Raising a lower bound a few operators at a time: two C–H σ bonds and one empty orbital of methylborane with its C–H5 bond stretched to 2.55 Å

Methylborane (CH₅B, SMILES CB), with its C–H5 bond stretched from 1.09 to 2.55 Å. Bond lengths in Å: C–H3 1.09. We keep 4 electrons in 5 localized RHF/cc-pVDZ orbitals, and freeze the other 12. Filled in the mean field: 1 = σ(C–H3), 2 = σ(C–H5). Empty: 3 = p(B), 4 = σ*(C–H5), 5 = σ*(C–H3).

Let a_p and b_p remove an up and a down electron from orbital p, and E_pq = a_p†a_q + b_p†b_q. Then H = Σ h_pq E_pq + ½ Σ (pq|rs) (E_pq E_rs − δ_qr E_ps) is defined by these rounded integrals, with h_pq = h_qp and (pq|rs) = (qp|rs) = (rs|pq). Any others are set to zero. That can drop small repulsion integrals, apart from their mean field, which we add to h. With that and the rounding, this H is only a model of the active space. Energies are in millihartree.
h11 = −1967, h22 = −1266, h33 = −759, h44 = −1301, h55 = −1078, h12 = −9, h13 = 57, h14 = −18, h15 = −92, h23 = 38, h24 = −207, h25 = −37, h35 = −29, h45 = −58
(11|11) = 697, (11|22) = 285, (11|33) = 252, (11|44) = 385, (11|55) = 636, (22|22) = 391, (22|33) = 202, (22|44) = 398, (22|55) = 279, (33|33) = 478, (33|44) = 237, (33|55) = 248, (44|44) = 472, (44|55) = 380, (55|55) = 635
(12|12) = 14, (13|13) = 6, (14|14) = 25, (15|15) = 152, (23|23) = 8, (24|24) = 157, (25|25) = 10, (34|34) = 5, (45|45) = 21
(11|12) = −17, (11|13) = −38, (11|14) = −9, (11|15) = 9, (11|23) = −7, (11|24) = 131, (11|25) = 29, (11|34) = −21, (11|35) = −7, (11|45) = −5, (22|12) = 13, (22|13) = −10, (22|14) = 14, (22|15) = 44, (22|23) = −25, (22|24) = −38, (22|25) = −5, (22|34) = 7, (22|45) = 9, (33|13) = 17, (33|14) = −6, (33|15) = 32, (33|23) = 29, (33|24) = 55, (33|34) = −11, (33|45) = −11, (44|12) = 11, (44|13) = −16, (44|14) = 11, (44|15) = 86, (44|23) = −22, (44|24) = 38, (44|34) = −5, (44|35) = −10, (55|12) = −17, (55|13) = −33, (55|14) = −8, (55|15) = −10, (55|23) = −6, (55|24) = 129, (55|25) = 27, (55|34) = −20, (55|35) = −5, (55|45) = −8
(12|14) = 18, (12|15) = 15, (12|25) = 5, (12|45) = 12, (13|24) = −7, (14|15) = 7, (14|25) = 10, (14|45) = 19, (15|24) = 42, (15|25) = −11, (15|34) = −7, (15|35) = −14, (15|45) = −5, (23|24) = 13, (24|25) = 11, (24|34) = −23, (24|35) = −6, (24|45) = −11, (25|45) = 11

E₀ is the lowest energy of this finite-basis H for 4 electrons with total spin 0. ⟨H⟩ is linear in the moments γ_pq = ⟨E_pq⟩ and Γ(pq|rs) = ⟨E_pq E_rs⟩ − δ_qr γ_ps, the spin-free one- and two-electron reduced density matrices (RDMs). As H is real, we can take the state to be real, with γ_pq = γ_qp and Γ(pq|rs) = Γ(rs|pq) = Γ(qp|sr). Minimizing ⟨H⟩ over all values of the moments that meet a chosen set of necessary conditions is a semidefinite program, and gives a lower bound (the variational 2-RDM method, or bootstrap).

Our operators are the excitations E_pq, the triplet excitations M_pq = √6 b_p†a_q, the singlet pairs S_pq = b_q a_p + b_p a_q, the triplet pairs T_pq = √6 a_q a_p, the hole pairs S† and T†, and c_p = √2 a_p and c†. The square roots only clear fractions. Averaging a state over all directions of its spin leaves γ and Γ unchanged, so we always do so, for trial states too. Then γ and Γ determine the averages of our operators' products. Normal ordering gives
⟨S_pq†S_rs⟩ = Γ(pr|qs) + Γ(ps|qr)
⟨T_pq†T_rs⟩ = Γ(pr|qs) − Γ(ps|qr)
For holes, add 2δ_pq w_rs + 2δ_rs w_pq − δ_ps w_rq − δ_rq w_ps to each Γ(pq|rs), where w = δ − γ.

The N-representability conditions that we impose are:
- Sum rules, two for the number of electrons and one for the total spin: Σ γ_pp = 4, Σ_r Γ(pq|rr) = 3γ_pq and Σ_r Γ(pr|rq) = 0.
- Box bounds: 0 ≤ γ_pp ≤ 2, 0 ≤ Γ(pp|qq) ≤ 4, and any other γ is within ±1 and Γ within ±2.
- ⟨A†A⟩ ≥ 0 for each single operator A above.
- The square O†O has ⟨O†O⟩ ≥ 0 for every real combination O of the operators in a chosen basis, so that their moment matrix ⟨A†B⟩ is positive semidefinite. It has a block for each type of operator, and the constant 1 counts as type E. Complete blocks give the P (S, T), Q (S†, T†) and G (E, M) conditions.

This H is small enough to diagonalize, so we do that first. To make a trial state, we take the main kets of the exact lowest state, and optimize and round their amplitudes. This trial state, which we don't normalize, gives an upper bound. In its kets, pq creates the singlet pair a_p†b_q† + a_q†b_p†, and pp creates a_p†b_p†.
ψ = 500|11 22⟩ − 198|11 44⟩ − 44|22 55⟩ + 39|11 24⟩ − 32|11 34⟩ − 23|11 45⟩ + 18|44 55⟩ + 9|12 45⟩ + 9|15 44⟩ − 6|11 33⟩ − 6|22 44⟩ + 4|11 25⟩ − 4|11 35⟩ − 4|12 55⟩ − 4|15 22⟩ − 4|15 24⟩ − 4|22 45⟩ − 4|24 55⟩ − 3|11 55⟩ + 3|34 55⟩
Its energy is U ≈ −4348.361, and its correlation energy, counted from its first ket, is 82. The orbitals hold 1.98, 1.70, 0.01, 0.29 and 0.02 electrons. By the gap we mean U minus the lower bound, and by a gain or loss a rise or fall of the lower bound. We also solve with complete blocks beforehand, and use that bound and E₀ to judge our progress and decide when to stop.

We start with these operators in the basis:
Complete blocks: E, M
The bound is then −4355.63.

At each step we look for single operators or small groups that would rule out the current minimizer, and shortlist them, mainly by cheap estimates that use ψ. We try each candidate by solving again, and keep the one that raises the bound most per operator. Those that we show or work through are picked afterwards: the winner, and a sample that favours large gains and violations. Choices are made before rounding, and ties or very near ties are broken arbitrarily. Gains, losses and computed bounds follow from the rounded gaps, so a very small gain or loss shows as zero. Moments, matrix entries, weights and other diagnostics are each rounded from unrounded values, so they can disagree in the last digits, or show as zero when small. Numbers are computed in floating point unless they are called proved. Proved bounds are rounded outwards, and the windows between them come from the printed numbers, as do percentages. By the minimizer we mean the optimal moments, taken near their analytic centre if they aren't unique.

The dual solution is a certificate: it writes ⟨H⟩ as the bound plus nonnegative terms, such as weighted squares. A term's slack is its value in ψ, so the slacks add up to the gap and show where the bound, or ψ, falls short. In a tight certificate, an operator's square can therefore have a large weight only if the operator nearly annihilates ψ. A certificate's split into squares isn't unique, so squares that we quote in different places can come from different splits. If a square averages to −v at the minimizer, forcing it up to zero should raise the bound by about kv²/2, where k is its stiffness. A new operator often gains more than that, since it allows other squares too. One extra solve gives the stiffness of every square: 1/k = gᵀ(∇²Φ)⁻¹g, where g is the gradient of that average with respect to the independent moments, and Φ = −μ Σ log det is the interior-point solver's barrier, summed over the blocks and scalar inequalities, at the central path's point with μ = gap/200.

Step 1. The gap is 7.27. We try 22 candidates, and show 9.
Slack in each block or other part of the certificate, leaving out any that rounds to zero: single operators 0.1, E 4.0, M 3.2.
Terms with most slack, taking at most one from each block: the square of E45 + 0.98 E14 + 0.62 E12 + 0.96 + … with weight 56 has 2.2; the square of M14 + 0.79 M45 + 0.68 M25 − 0.61 M53 + … with weight 14 has 1.5.
(a) The minimizer has Γ(25|25) = −0.12 (−0.01 in ψ; coefficient 10 in ⟨H⟩, counting every term with this moment), Γ(22|22) = 1.68, Γ(24|24) = −0.67, Γ(44|44) = 0.27, Γ(45|45) = −0.005 and Γ(55|55) = 0.02. For O = S44 + S55 + 0.5 S22,
⟨O†O⟩ = 2Γ(44|44) + 2Γ(55|55) + 0.5Γ(22|22) + 4Γ(45|45) + 2Γ(24|24) + 2Γ(25|25) = 0.540 + 0.040 + 0.840 − 0.020 − 1.340 − 0.240 = −0.180, against 0.071 in ψ.
Adding S22, S44 and S55 would give the enlarged matrix the lowest eigenvalue −0.085, whose eigenvector's square has stiffness 49, which suggests a gain of 0.18. They gain 0.16.
(b) The minimizer has Γ(22|55) = 0.009 (0.029 in ψ), Γ(23|53) = −0.0036 (−0.0002 in ψ; coefficient 0 in ⟨H⟩), Γ(25|52) = −0.006 and Γ(33|33) = 0. For O = S33 + 0.8 S25,
⟨O†O⟩ = 2Γ(33|33) + 0.64[Γ(22|55) + Γ(25|52)] + 3.2Γ(23|53) = 0.0000 + 0.0019 − 0.0115 = −0.0096, against 0.0088 in ψ.
Adding S25 and S33 would give eigenvalue −0.0061 and stiffness 2300, so we expect 0.04. They gain 0.07.
(c) The minimizer has Γ(11|55) = 0.002 (0.010 in ψ), Γ(15|51) = 0.002 (−0.003 in ψ; coefficient 152 in ⟨H⟩), Γ(11|44) = 0.55, Γ(11|45) = 0.073, Γ(14|41) = −0.28 and Γ(14|51) = −0.036. For O = T15 − 0.1 T14,
⟨O†O⟩ = [Γ(11|55) − Γ(15|51)] + 0.01[Γ(11|44) − Γ(14|41)] − 0.2[Γ(11|45) − Γ(14|51)] = 0.0000 + 0.0083 − 0.0218 = −0.0135, against 0.0024 in ψ.
Adding T14 and T15 would give eigenvalue −0.014 and stiffness 9800, so we expect 1.0. They gain 0.82.
Gains from other candidates: S11 and S33 → 0.28; S11 and S55 → 0.50; S11†, S22† and S44† → 0.13; S11†, S24† and S44† → 0.19; T13 and T15 → 0.69; T14, T15 and T25 → 0.96.
We keep T14 and T15. To see why T15 and T14 go together, note that T15|11 45⟩ = T14|11 44⟩. These kets have amplitudes −23 and −198 in ψ, so they cancel in T15 − 0.12 T14. Its square averages to 0.0023 in ψ, against 0.013 for T15 alone. The new certificate has T14 in the square of T15 − 0.12 T14, with weight 97.

Step 2. The gap is 6.45. We try 22 candidates, and show 5.
The off-diagonal moments that lower the minimizer's energy most, relative to ψ, are Γ(15|15) = −0.205 (−0.175 in ψ; coefficient 152 in ⟨H⟩), Γ(14|14) = −0.14 (−0.02 in ψ; coefficient 25 in ⟨H⟩), Γ(11|24) = 0.151 (0.156 in ψ; coefficient 262 in ⟨H⟩) and Γ(25|25) = −0.12 (−0.01 in ψ; coefficient 10 in ⟨H⟩).
Gains from some candidates: S11, S22, S44 and S55 → 0.92; S11 and S33 → 0.15; S22, S44 and S55 → 0.25; S11† and S55† → 0.03; T25 → 0.14.
A larger group can help where its members can't. So when progress is slow, we may also add many of a block's operators at once, and repeatedly drop those that the certificate needs least. Of the groups along the way that are small enough for one step (never over 14) and keep over 15% of the gain that the pruning starts with, we take the one that gains most per operator. Blocks that are hardly violated or lack fewer than four operators are left out. A dash means that the operators added gain too little to be worth pruning, or that pruning left no such group.
block | lowest eigenvalue if complete | missing operators | gain from all | group left by pruning | its gain | per operator
S | −0.18 | 15 | 2.69 | S11, S22, S24, S33, S44, S55 | 2.34 | 0.39
S† | −0.15 | 15 | 2.35 | S11†, S22†, S24†, S33†, S44†, S45†, S55† | 2.21 | 0.32
T | −0.0081 | 8 | 0.29 | – | – | –
We keep S11, S22, S24, S33, S44 and S55.

Step 3. The gap is 4.11. We try 25 candidates, and show 7.
Slack by part: E 2.23, M 1.15, S 0.46, T 0.27.
Terms with most slack: the square of E14 + 0.89 E45 + 0.55 E15 + 0.56 + … with weight 43 has 1.4; the square of M53 − 0.98 M14 + 0.67 M44 − 0.59 M15 + … with weight 11 has 0.6.
Off the diagonal, the energy is lowered most by Γ(14|14) = −0.11 (−0.02 in ψ; coefficient 25 in ⟨H⟩), Γ(15|15) = −0.186 (−0.175 in ψ; coefficient 152 in ⟨H⟩), Γ(11|24) = 0.152 (0.156 in ψ; coefficient 262 in ⟨H⟩) and Γ(15|24) = −0.065 (−0.054 in ψ; coefficient 84 in ⟨H⟩).
The minimizer has Γ(14|14) = −0.11 (−0.02 in ψ; coefficient 25 in ⟨H⟩). For A = S44, B = S25, C = S22 and D = S11,
⟨A†A⟩ = 2Γ(44|44) = 0.5512
⟨A†B⟩ = 2Γ(24|54) = −0.0061, ⟨B†B⟩ = Γ(22|55) + Γ(25|52) = 0.0092
⟨A†C⟩ = 2Γ(24|24) = −1.3436, ⟨B†C⟩ = 2Γ(22|25) = 0.0297, ⟨C†C⟩ = 2Γ(22|22) = 3.355
⟨A†D⟩ = 2Γ(14|14) = −0.226, ⟨B†D⟩ = 2Γ(12|15) = −0.007, ⟨C†D⟩ = 2Γ(12|12) = 0.011, ⟨D†D⟩ = 2Γ(11|11) = 3.93
So O = A − 0.5B + 0.4C + 0.06D has ⟨O†O⟩ = −0.0024, against 0.015 in ψ.
Adding S25 would give eigenvalue −0.0023 and stiffness 5600, so we expect 0.01. It gains 0.04.
Other candidates:
add | lowest eigenvector of the enlarged matrix | eigenvalue −v | eigenvector's square in ψ | k | kv²/2 | gain
S35 | 0.7 S35 − 0.6 S44 − 0.3 S22 + 0.2 S24 + … | −0.023 | 0.0038 | 190 | 0.05 | 0.06
S45 | 0.8 S44 + 0.4 S45 + 0.3 S22 − 0.2 S55 + … | −0.0030 | 0.0085 | 1800 | 0.01 | 0.02
S11†, S22†, S24†, S44† | 0.7 S11† + 0.5 S24† + 0.5 S22† + 0.3 S44† | −0.067 | 0.036 | 130 | 0.29 | 0.41
S11†, S22†, S44†, S55† | 0.8 S11† + 0.5 S22† + 0.3 S44† + 0.07 S55† | −0.067 | 0.021 | 61 | 0.14 | 0.49
T13 | 0.8 T15 − 0.6 T13 + … | −0.0014 | 0.0015 | 22000 | 0.02 | 0.07
T15†, T23†, T24†, T25† | 0.8 T24† + 0.6 T15† + 0.1 T23† + 0.09 T25† | −0.0029 | 0.0024 | 1800 | 0.01 | 0.01
We keep S11†, S22†, S44† and S55†. Note that S11†|22 55⟩ = S55†|11 22⟩. These kets have amplitudes −44 and 500 in ψ, so they cancel in S11† + 0.088 S55†. Its square averages to 0.00093 in ψ, against 0.032 for S11† alone. The new certificate has S55† in the square of S11† + 0.09 S55† + 0.08 S22† + 0.07 S44†, with weight 40.

Step 4. The gap is 3.62. We try 28 candidates, and show 9.
(a) The minimizer has Γ(23|25) = 0.000 (−0.013 in ψ; coefficient 0 in ⟨H⟩), Γ(34|54) = 0.0079 (0.0053 in ψ; coefficient 0 in ⟨H⟩), Γ(24|24) = −0.675 (−0.669 in ψ; coefficient 157 in ⟨H⟩), Γ(22|22) = 1.68, Γ(33|55) = 0.002, Γ(35|53) = 0.000 and Γ(44|44) = 0.275. For O = S35 − 0.8 S44 − 0.3 S22,
⟨O†O⟩ = [Γ(33|55) + Γ(35|53)] + 1.28Γ(44|44) + 0.18Γ(22|22) − 3.2Γ(34|54) − 1.2Γ(23|25) + 0.96Γ(24|24) = 0.0020 + 0.3520 + 0.3024 − 0.0253 + 0.0000 − 0.6480 = −0.0169, against 0.0016 in ψ.
Adding S35 would give eigenvalue −0.014 and stiffness 210, so we expect 0.02. It gains 0.03.
(b) The minimizer has Γ(12|14) = −0.031 (0.002 in ψ; coefficient 36 in ⟨H⟩). For A = S24†, B = S11† and C = S44†,
⟨A†A⟩ = 2 − γ22 − γ44 + Γ(22|44) + Γ(24|42) = 0.03
⟨A†B⟩ = 2Γ(12|14) = −0.062, ⟨B†B⟩ = 4 − 4γ11 + 2Γ(11|11) = 0.04
⟨A†C⟩ = −2γ24 + 2Γ(24|44) = −0.26, ⟨B†C⟩ = 2Γ(14|14) = −0.14, ⟨C†C⟩ = 4 − 4γ44 + 2Γ(44|44) = 3.36
So O = A + 0.9B + 0.1C has ⟨O†O⟩ = −0.093, against 0.040 in ψ.
Adding S24† would give eigenvalue −0.064 and stiffness 280, so we expect 0.57. It gains 0.52.
(c) The minimizer has Γ(12|54) = −0.006 (−0.001 in ψ; coefficient 24 in ⟨H⟩) and Γ(14|52) = 0.004 (0.000 in ψ; coefficient 20 in ⟨H⟩). For A = T24 and B = T15,
⟨A†A⟩ = Γ(22|44) − Γ(24|42) = 0.0043
⟨A†B⟩ = Γ(12|54) − Γ(14|52) = −0.0099, ⟨B†B⟩ = Γ(11|55) − Γ(15|51) = 0.012
So O = A + 0.7B has ⟨O†O⟩ = −0.0037, against 0.0074 in ψ.
Adding T24 would give eigenvalue −0.0073 and stiffness 3300, so we expect 0.09. It gains 0.13.
Gains from other candidates: S13 → 0.03; S23 → 0.04; S12† → 0.03; S34† → 0.02; T13 → 0.06; T23 → 0.01.
We keep S24†, which puts a singlet pair into σ(C–H5) and σ*(C–H5). The new certificate has S24† in the square of S11† + 0.13 S24† + 0.09 S55† + 0.08 S44† + …, with weight 51, and its cross terms with S24† supply 26 of the coefficient 36 of Γ(12|14) in ⟨H⟩.

Step 5. The gap is 3.10. We try 30 candidates, and show 9.
The minimizer has Γ(12|54) = −0.008 (−0.001 in ψ; coefficient 24 in ⟨H⟩). For A = S24, B = S15 and C = S44,
⟨A†A⟩ = Γ(22|44) + Γ(24|42) = 0.0222
⟨A†B⟩ = Γ(12|54) + Γ(14|52) = −0.0050, ⟨B†B⟩ = Γ(11|55) + Γ(15|51) = 0.0057
⟨A†C⟩ = 2Γ(24|44) = −0.1048, ⟨B†C⟩ = 2Γ(14|54) = −0.002, ⟨C†C⟩ = 2Γ(44|44) = 0.542
So O = A + 0.7B + 0.2C has ⟨O†O⟩ = −0.0028, against 0.0040 in ψ.
Adding S15 would give eigenvalue −0.0044 and stiffness 4600, so we expect 0.04. It gains 0.10.
Other candidates:
add | eigenvector | −v | in ψ | k | kv²/2 | gain
S14 | S33 − 0.2 S55 − 0.1 S44 + 0.08 S14 + … | −0.0018 | 0.0020 | 8000 | 0.01 | 0.04
S23 | 0.7 S33 + 0.7 S23 + 0.1 S55 − 0.09 S44 + … | −0.0016 | 0.00017 | 8700 | 0.01 | 0.04
S35 | 0.7 S35 − 0.6 S44 + 0.3 S24 − 0.3 S22 + … | −0.0089 | 0.0019 | 240 | 0.01 | 0.02
S23† | 0.9 S11† + 0.3 S24† + 0.09 S55† + 0.05 S23† + … | −0.00026 | 0.0044 | 14000 | <0.01 | 0.01
S45† | S11† + 0.2 S22† + 0.1 S44† + 0.05 S45† + … | −0.0028 | 0.0049 | 13000 | 0.05 | 0.10
T23 | 0.7 T23 + 0.7 T15 − 0.09 T14 | −0.0014 | 0.0011 | 3500 | <0.01 | 0.01
T24 | 0.8 T15 + 0.7 T24 − 0.07 T14 | −0.0081 | 0.0018 | 3100 | 0.10 | 0.14
T15†, T23†, T24† | 0.8 T15† + 0.5 T24† + 0.08 T23† | −0.0023 | 0.0048 | 3000 | 0.01 | 0.02
We keep T24, which takes a triplet pair from σ(C–H5) and σ*(C–H5).

Step 6. The gap is 2.960. We try 30 candidates.
Slack by part: E 1.72, M 0.73, S 0.06, S† 0.20, T 0.25.
Terms with most slack: the square of E14 + 0.74 E12 + 0.66 E25 + 0.61 + … with weight 33 has 0.7; the square of M15 − 0.49 M44 − 0.35 M22 − 0.21 M33 + … with weight 67 has 0.34; the square of T15 + 0.11 T24 − 0.11 T14 with weight 118 has 0.25.
Off the diagonal, the energy is lowered most by Γ(15|15) = −0.184 (−0.175 in ψ; coefficient 152 in ⟨H⟩), Γ(14|14) = −0.07 (−0.02 in ψ; coefficient 25 in ⟨H⟩), Γ(15|44) = −0.031 (−0.026 in ψ; coefficient 172 in ⟨H⟩) and Γ(14|25) = −0.06 (−0.02 in ψ; coefficient 20 in ⟨H⟩).
As a check, we then solve for each operator not yet in block S, with these gains: S12 → 0.003; S13 → 0.040; S14 → 0.036; S15 → 0.034; S23 → 0.038; S25 → 0.003; S34 → 0.004; S35 → 0.013; S45 → 0.013.
And for each not yet in block S†: S12† → 0.017; S13† → 0.000; S14† → 0.003; S15† → 0.024; S23† → 0.003; S25† → 0.025; S33† → 0.014; S34† → 0.028; S35† → 0.008; S45† → 0.092.
And for each not yet in block T: T12 → 0.001; T13 → 0.043; T23 → 0.011; T25 → 0.026; T34 → 0.000; T35 → 0.000; T45 → 0.002.
The best of these is also the best of our candidates. We keep S45†, which puts a singlet pair into σ*(C–H5) and σ*(C–H3).

Step 7. The gap is 2.868. We try 26 candidates, and show 4.
Gains from some candidates: S15 → 0.044; S12† → 0.009; S34† → 0.026; T13 → 0.045.
We again try pruning whole blocks.
block | lowest eigenvalue if complete | missing operators | gain from all | group left by pruning | its gain | per operator
S | −0.013 | 9 | 0.551 | S12, S14, S15, S45 | 0.411 | 0.103
S† | −0.0079 | 9 | 0.186 | S25†, S34† | 0.060 | 0.030
T | −0.0017 | 7 | 0.091 | – | – | –
We keep S12, S14, S15 and S45.

With 19 operators added, the bound is −4350.818 and the gap is 2.457. We stop here, because little is left to gain in this way.

To judge what completing one block would gain, we can add up kv²/2 over the negative eigenvectors that it would have at the last minimizer:
block | lowest eigenvalue | Σ kv²/2 | gain
S | −0.011 | 0.044 | 0.140
S† | −0.0071 | 0.044 | 0.123
T | −0.0039 | 0.010 | 0.088
T† | 0.0022 | 0 | 0.000
Completing every block, which gives all of P, Q and G, would leave a gap of 2.102. Adding the T1 and T2 conditions as well, ⟨O†O + OO†⟩ ≥ 0 for every cubic O, would leave 0.314.

To see which of the first 6 choices still matter, we take each out of the final basis in turn:
operators | gain when added | loss if removed now
T14, T15 | 0.82 | 0.56
S11, S22, S24, S33, S44, S55 | 2.34 | 1.95
S11†, S22†, S44†, S55† | 0.49 | 1.41
S24† | 0.52 | 0.83
T24 | 0.14 | 0.158
S45† | 0.092 | 0.063

The sum-of-squares certificate for the conditions that we chose, rounded to rational numbers and verified in exact arithmetic, proves E₀ ≥ −4350.818. These are some of its main squares:
weight | operator | slack
395 | E15 − 0.12 E53 + 0.11 E44 − 0.19 + … | 0.25
153 | E55 + 0.94 E11 + 0.34 E24 − 1.47 + … | 0.29
93 | M15 − 0.26 M44 − 0.24 M22 − 0.17 M33 + … | 0.29
83 | E24 − 0.56 E22 + 0.4 E42 + 0.91 + … | 0.34
24 | M24 + 0.46 M22 − 0.36 M42 + 0.2 M33 + … | 0.08
24 | S15 + 0.89 S24 + 0.61 S44 + 0.23 S55 + … | 0.05
Since E15 puts an electron into the nearly full σ(C–H3), it nearly annihilates ψ, and its square averages to only 0.019 there.
The sum E11 + E55 counts the electrons in σ(C–H3) and σ*(C–H3) together, and that number fluctuates much less than its parts: its variance is 0.0046 in ψ, against 0.037 for E55 alone.
Since M15 puts an electron into the nearly full σ(C–H3), it nearly annihilates ψ, and its square averages to only 0.049 there.

With the trial state, we have proved −4350.818 ≤ E₀ ≤ −4348.360, a window of 2.458, or 3.0% of ψ's correlation energy. Our earlier diagonalization gave E₀ ≈ −4348.673, so the lower bound is off by 2.145 and the upper by 0.313.